Spectral gap of a quantum graph with ten vertices and 13 wires

The wires are CD, EJ, FG of length 1; BE, BG, CF, DF, EF of length 2; AB, AG, AH, BC, DI of length 3. The Hamiltonian is −d²/dx², with ψ continuous and outgoing slopes that add up to zero at each vertex, so λ₁ = 0. Bound the gap λ₂. Then enclose the next levels.

Bounds are rounded outwards (lower ones down, upper ones up). Percentages and ratios come from the printed bounds.

Cutting AH, DI or EJ disconnects the graph, so rearrangement compares it only with an interval of the same length 28 (Nicaise): λ₂ ≥ π²/784 ≥ 0.0125.

From above, take ψ linear on each wire, with A = 5, B = 0, C = −3, D = −4, E = −1, F = −2, G = 0, H = 9, I = −7, J = −1.

wire | ℓ | ∫ψ′² | ∫ψ | ∫ψ²
AB | 3 | 25/3 | 15/2 | 25
AG | 3 | 25/3 | 15/2 | 25
AH | 3 | 16/3 | 21 | 151
BC | 3 | 3 | −9/2 | 9
BE | 2 | 1/2 | −1 | 2/3
BG | 2 | 0 | 0 | 0
CD | 1 | 1 | −7/2 | 37/3
CF | 2 | 1/2 | −5 | 38/3
DF | 2 | 2 | −6 | 56/3
DI | 3 | 3 | −33/2 | 93
EF | 2 | 1/2 | −3 | 14/3
EJ | 1 | 0 | −1 | 1
FG | 1 | 4 | −1 | 4/3
all | 28 | 73/2 | −11/2 | 1063/3

With its mean removed, λ₂ ≤ (73/2)/(1063/3 − (−11/2)²/28) = 12264/118693 ≤ 0.1034.

On all such functions, ∫ψ′² − 0.102∫ψ² has the diagonal (0.694, 1.327, 1.629, 1.629, 1.83, 2.262, 1.629, 0.2313, 0.2313, 0.966) and the off-diagonals −1.017 for ℓ = 1, −0.534 for ℓ = 2 and −0.3843 for ℓ = 3. Of its pivots 0.694, 1.11, 1.50, 0.938, 1.53, 0.877, −1.74, 0.169, 0.011, 0.138, one is negative, so these functions' gap exceeds 0.102. The rest of a general ψ vanishes at the vertices, adds its energy without a cross term, and costs at least π²/9. By Cauchy–Schwarz, 1/λ₂ ≤ 1/0.102 + 9/π², so λ₂ ≥ 0.09332. Dividing the wires into equal elements, the same two arguments give:

length | nodes | lower | upper | width/upper | time
1 | 25 | 0.09585 | 0.09680 | 0.98% | 3 ms
1/2 | 53 | 0.09598 | 0.09622 | 0.25% | 4 ms
1/4 | 109 | 0.096012 | 0.096071 | 0.061% | 10 ms
1/8 | 221 | 0.096019 | 0.096035 | 0.017% | 40 ms

On a wire of length ℓ, a solution of energy k² is fixed by its end values, which allows an exact count. The number of levels below k² is Σ⌊kℓ/π⌋ plus the number of negative Gaussian pivots of the vertex matrix with diagonal Σ cot kℓ and off-diagonals −1/sin kℓ.

Here every kℓ is below π, so only the pivots count.

k | pivots, A to J | count
0.30987 | 2.24, 3.60, 4.84, 3.05, 4.98, 2.90, −5.40, 0.564, 0.026, 0.0039 | 1
0.30988 | 2.24, 3.60, 4.84, 3.05, 4.98, 2.90, −5.40, 0.564, 0.026, −0.0040 | 2

The count alone gives 0.0960194 ≤ λ₂ ≤ 0.0960257, and its lower bound is 7.7 times the first one.

The same count encloses the next levels, here beside Friedlander's lower bound (nπ/56)² and the levels ((n − 1)π/28)² of an interval, which are no bound in general.

n | Friedlander | interval | lower | upper
3 | 0.0283 | 0.0504 | 0.1882 | 0.1883
4 | 0.0503 | 0.113 | 0.4132 | 0.4134
5 | 0.0786 | 0.201 | 0.4431 | 0.4432
6 | 0.113 | 0.315 | 0.5153 | 0.5154
7 | 0.154 | 0.453 | 0.8199 | 0.8200
8 | 0.201 | 0.617 | 1.026 | 1.027
9 | 0.254 | 0.806 | 1.357 | 1.358
10 | 0.314 | 1.02 | 1.797 | 1.798
11 | 0.380 | 1.26 | 1.943 | 1.945
12 | 0.453 | 1.52 | 2.062 | 2.063